Delsarte–Yudin and Cohn–Woo three-point bounds for 12 particles on the sphere S³ with the logarithmic repulsion −ln r

N = 12 classical particles lie on the unit sphere in ℝ⁴, and r is the chord between two. The energy E sums −ln r over all 66 pairs, and E₀ is its minimum.

Bounds are rounded outwards (lower ones down, upper ones up). The percentages that pairs and triples leave or close come from the printed bounds.

With t = x·y = 1 − r²/2, a pair has f(t) = −½ ln(2 − 2t). The zonal polynomials of S³ are P₁ = t, P₂ = (4t² − 1)/3, P₃ = 2t³ − t, P₄ = (16t⁴ − 12t² + 1)/5, … By the addition theorem, each structure factor S_k = 1 + (1/6) Σ_pairs P_k(t) is a sum of squares. For h = Σ c_k P_k,
E = 72 c₀ − 6 h(1) + Σ_pairs (f − h) + 6 Σ_(k≥1) c_k S_k,
so E₀ ≥ 72 c₀ − 6 h(1) if h ≤ f and c₁, c₂, … ≥ 0.

Where should h touch f? The uniform moments are ⟨t^j⟩ = 0, 1/4, 0, 1/8, … If S₁ to S_m vanished, a particle's 11 partners would have Σ t^j = 12⟨t^j⟩ − 1 = −1, 2, −1, 1/2, … up to j = m. Rule m, the Gauss or Radau quadrature for these sums, puts w partners at each root t of a polynomial. As f's derivatives are nonnegative, its Hermite interpolant there is an h ≤ f. Each has c_k ≥ 0, and proves E₀ ≥ 6 Σ w f. The last column is the rule's own 1 + Σ w P_(m+1)(t), which no real configuration can make negative. All entries are calculated from the unrounded t and w.
m | polynomial | t (w) | f(t) | lower bound | S_(m+1)
1 | 11t + 1 | −1/11 (11) | −0.3901 | −25.75 | −2.5
2 | (t + 1)(10t − 1) | −1 (1.91), 1/10 (9.09) | −0.6931, −0.2939 | −23.971 | −1.8
3 | 7t² + 3t − 1 | −0.649 (3.94), 0.220 (7.06) | −0.5966, −0.2222 | −23.5125 | 0.69
At m = 4 the rule needs w = −3.0 at t = −1. Rule 3 has S₅ = 2.9, S₆ = 0.81, S₇ = −0.27, S₈ = 1.2, S₉ = 1.2. Imposing S_k ≥ 0 up to k = 16 gives −23.5027.

For an explicit h of degree 3, round the nodes to −0.6, −0.6, 0.2, 0.2 (doubled where h is tangent). Calculated unrounded and shown to 6 decimals, f's divided differences are
order 0: −0.581575, −0.581575, −0.235002, −0.235002
order 1: 0.3125, 0.433217, 0.625
order 2: 0.150896, 0.239729
order 3: 0.111041
h = −0.581575 + 0.3125(t + 0.6) + 0.150896(t + 0.6)² + 0.111041(t + 0.6)²(t − 0.2)
= −0.347748 + 0.5069t + 0.261937t² + 0.111041t³
= −0.282263 + 0.562421 P₁ + 0.196453 P₂ + 0.05552 P₃.
Here f − h = (t + 0.6)²(t − 0.2)² f⁽⁴⁾(ξ)/24 ≥ 0, h(1) = 0.53213 and E₀ ≥ −23.516.

Could real particles follow rule 3? Call its shells A, B. The polynomials ℓ_a = Σ ℓ_ak P_k that are 1 on shell a and 0 on the others are 0.2534 − 1.1508 P₁, 0.7466 + 1.1508 P₁. Sums of their products would be uniform averages, so a pair in shell c, at t, would carry 12 Σ ℓ_ak ℓ_bk P_k(t)/n_k − ℓ_a(1)δ_bc − ℓ_b(1)δ_ac triangles with the other sides a and b, where n_k = 1, 4 counts harmonics. The table uses the unrounded t and ℓ.
ab on c | Gram determinant | count
AA on A | −0.809 | −0.012
AB on A | 0.295 | 2.95
BB on A | 0.419 | 4.111
AA on B | 0.295 | 1.645
AB on B | 0.419 | 2.293
BB on B | 0.876 | 3.769
The count is negative for AA on A. About one particle, each of its B partners would see others at azimuthal cosines −0.733 (×2.293), 0.18 (×3.769), so (from the unrounded values) their structure factors on S² would start 0, 0, 0.3, 1.11, 3.02, 0.02, −0.16, first negative at k = 7.

For three distinct particles x, y, z let u = x·y, v = x·z, p = y·z − uv and q = (1 − u²)(1 − v²). The zonal polynomials of the azimuths about x become Q₀ = 1, Q₁ = p, Q₂ = (3p² − q)/2, Q₃ = (5p³ − 3pq)/2, Q₄ = (35p⁴ − 30p²q + 3q²)/8, Q₅ = (63p⁵ − 70p³q + 15pq²)/8, … Averaged over triples, M_k[i, j] = 10⟨u^i v^j Q_k⟩ + ⟨u^(i+j) (1 − u²)^k⟩ is positive semidefinite, by the same addition theorem, and the Gram determinant requires q ≥ p². A semidefinite program adds this up to total degree D, and interval arithmetic verifies its bound.
D | moments | nearest shells t (w) with w > 0.06, uncertified | lower bound | seconds
6 | 22 | −0.68 (3.4), −0.34 (0.8), 0.23 (6.8) | no gain | 0.3
8 | 40 | −0.67 (3.5), −0.3 (0.7), 0.23 (6.8) | −23.5017 | 0.4
10 | 66 | −0.68 (3.2), −0.45 (0.7), −0.05 (0.6), 0.23 (6.4) | −23.49496 | 0.9
12 | 101 | −0.75 (1.5), −0.61 (1.8), −0.33 (0.9), 0.14 (1.1), 0.25 (5.6) | −23.48969 | 1.1
14 | 146 | …, −0.65 (2.1), −0.38 (1.1), −0.05 (0.3), 0.23 (5.8), 0.31 (0.7) | −23.48920 | 9.7
16 | 203 | …, −0.5 (1.6), −0.21 (0.2), 0.01 (0.5), 0.23 (5.8), 0.31 (0.6) | −23.48816 | 27

The best of 1000 numerical descents has, numerically, the same distances around every particle. Its pairs lie at t = −0.747 (×12), −0.506 (×12), 0.013 (×6), 0.240 (×12), 0.253 (×24), where f = −0.6255, −0.5514, −0.3401, −0.2091, −0.2006 (at the unrounded t). Its verified energy gives −23.48816 ≤ E₀ ≤ −23.48698. Random positions average −16.500, so the correlation energy (the amount that the upper bound saves) is 6.987. Pairs alone leave 0.22% of the correlation energy. Triples close 0% of that at D = 6, 6.4% at D = 8, 49.2% at D = 10, 82.8% at D = 12, 85.9% at D = 14 and 92.5% at D = 16, leaving 0.017%.

At D = 12 the gain over pairs (uncertified) falls to 35% without M₁, 18% without M₂, 92% without M₃ and 19% without M₄. It stays above 95% without any one of q ≥ p², M₀ and M₅. These tests don't cover the other constraints. At D = 16, S₁ to S₇ are 0, 0.00076, 0.00064, 0.87, 2.6, 0.89, 0.18 in the relaxed optimum (where 0 means under 10⁻⁴) and 0, 0.00066, 0, 0.88, 2.5, 0.90, 0.20 in the trial. On the trial, the certificate's slack comes from M₄ (64%), penalized triangles (18%), M₅ (8%), M₂ (7%) and smaller terms (3%). No pair's slack can exceed the gap, so interval bounds on it show that a ground state has every r in [0.45, 0.63] or [0.71, 2].